The ground-state spin of Mn₁₁ as a ring of 11 with third-neighbour bonds

All 11 sites are Mn³⁺ (s = 2). H = Σ J Sᵢ·Sⱼ over 22 bonds (model values, cm⁻¹):
J = 12 on 1–2, 1–11, 2–3, 3–4, 4–5, 5–6, 6–7, 7–8, 8–9, 9–10, 10–11
J = −8 on 1–4, 1–9, 2–5, 2–10, 3–6, 3–11, 4–7, 5–8, 6–9, 7–10, 8–11
Without diagonalizing, which total spin from 0 to 22 has the least energy E(S)? M is the total Sᶻ.

Bounds are rounded outwards (lower ones down, upper ones up). Differences and the percentage come from the printed bounds.

Lieb–Mattis fails on the loop 1–2–3–4–1, with its 3 antiferromagnetic bonds. A best collinear state turns 2, 4, 7, 10 down and frustrates 1–4, 1–11, 2–5, 5–6, 8–9, for an energy −880 + 2×208 = −464 and |M| = 6. Others tie with it at |M| = 2.

S(A) sums the spins on the sites A, and a ⊗ b → c gives the sizes of two spins and of their sum. In a coupled state Sᵢ acts as gᵢS(A) (projection theorem), with g = 1 at first. Joining A to B adds the energy K times the product S(A)·S(B), where K = Σ J gᵢgⱼ over the bonds between them:
  Align S(1,4,7) to 6: g = 1/3, inner bonds −2×8×4 = −64.
  Align S(2,5) to 4: g = 1/2, inner bonds −8×4 = −32.
  Align S(3,6,11) to 6: g = 1/3, inner bonds −2×8×4 = −64.
  S(3,6,11) with S₁₀, 6 ⊗ 2 → 4: product (20 − 42 − 6)/2 = −14, K = 12×(1/3) = 4, energy −56; g scales by (42 − 14)/20 = 7/5 and −2/5.
  S(1,4,7) with S₈, 6 ⊗ 2 → 4: product (20 − 42 − 6)/2 = −14, K = 12×(1/3) = 4, energy −56; g scales by (42 − 14)/20 = 7/5 and −2/5.
  S(1,4,7,8) with S(3,6,10,11), 4 ⊗ 4 → 4: product (20 − 20 − 20)/2 = −10, K = 3×12×(7/15)×(7/15) − 2×8×(−2/5)×(7/15) = 812/75, energy −1624/15; g scales by 1/2 and 1/2.
  S(1,3,4,6,7,8,10,11) with S₉, 4 ⊗ 2 → 6: product (42 − 20 − 6)/2 = 8, K = −2×8×(7/30) + 2×12×(−1/5) = −128/15, energy −1024/15; g scales by (20 + 8)/42 = 2/3 and 1/3.
  S(1,3,4,6…11) with S(2,5), 6 ⊗ 4 → 2: product (6 − 42 − 20)/2 = −28, K = 4×12×(7/45)×(1/2) − 2×8×(−2/15)×(1/2) = 4.8, energy −134.4.
So min E ≤ −2×64 − 32 − 2×56 − 1624/15 − 1024/15 − 134.4 = −8744/15, with S = 2. A matrix-product state certifies E(0) ≤ −711.93. Any sector with a lower bound above that is out.

Split H − 72M into solvable pieces, whose minima add up to a lower bound. M′ is a piece's own M:
  12 S₁·S₂ − 36M′ is least at 2 ⊗ 2 → 2: 12×(−3) − 36×2 = −108; likewise S₁·S₁₁, S₂·S₃, S₃·S₄, S₄·S₅, S₅·S₆, S₆·S₇, S₇·S₈, S₈·S₉, S₉·S₁₀ and S₁₀·S₁₁
  −8 S₁·S₄ is least at 2 ⊗ 2 → 4: 8×(−4) = −32; likewise S₁·S₉, S₂·S₅, S₂·S₁₀, S₃·S₆, S₃·S₁₁, S₄·S₇, S₅·S₈, S₆·S₉, S₇·S₁₀ and S₈·S₁₁
The pieces' fields total 2×36 = 72 on every site. The sum is −11×108 − 11×32 = −1540, so at M = S, E(S) ≥ −1540 + 72S. That reaches −711.93 at S ≈ 11.50, and excludes S ≥ 12.

A moment bound minimizes ⟨H⟩ requiring only ⟨O†O⟩ ≥ 0 for spin polynomials O of a given degree (at degree 3, scalars and vectors on connected sites), and that S² acts as S(S+1) in the moments used. Optimality adds two facts about a sector's lowest state: ⟨[H, Sᵢ·Sⱼ×Sₖ]⟩ = 0, and ⟨[O, [H, O]]⟩ ≥ 0 for O = Σ c Sᵢ·Sⱼ. Certified bounds on E(S) (costs are for S = 0), with a dash where one wasn't run:
S | multiplets | degree 1 (5 moments, <0.1 s) ≥ | degree 2 (95, 0.1 s) ≥ | + optimality (95, 0.2 s) ≥ | + degree 3 (843, 3 s) ≥ | trial ≤
0 | 86,725 | −962.84 | −727.82 | −723.21 | −712.78 | −711.93
1 | 249,700 | −959.46 | −724.35 | −720.01 | −709.33 | −707.61
2 | 383,251 | −952.70 | −717.37 | −713.12 | −702.25 | −582.93
3 | 473,935 | −942.56 | −706.70 | – | – | –
4 | 515,955 | −929.04 | −692.39 | – | – | –
5 | 511,445 | −912.14 | −674.46 | – | – | –
6 | 469,040 | −891.86 | −652.97 | – | – | –
7 | 401,291 | −868.21 | −627.92 | – | – | –
8 | 321,695 | −841.17 | −599.33 | – | – | –
9 | 242,110 | −810.75 | −567.21 | – | – | –
10 | 171,115 | −776.95 | −531.56 | – | – | –
11 | 113,455 | −739.78 | −492.37 | – | – | –
The spins not listed are already excluded.

Degree 1 removes none; degree 2 removes S = 3 to 11; optimality removes none; degree 3 removes S = 1 and 2. E(0) is enclosed to 0.85 cm⁻¹ (0.12% of 711.93). So the ground state has S = 0, and not the collinear 2 or 6. The lowest level of another spin lies between −709.33 + 711.93 = 2.6 and −707.61 + 712.78 = 5.17 cm⁻¹ higher.

Uncertified, symmetrized ⟨Sᵢ·Sⱼ⟩ at S = 0 in the last relaxation (trial state in brackets), for one bond of each symmetry class: −3.28 (−3.26) on 1–2, 3.18 (3.20) on 1–4.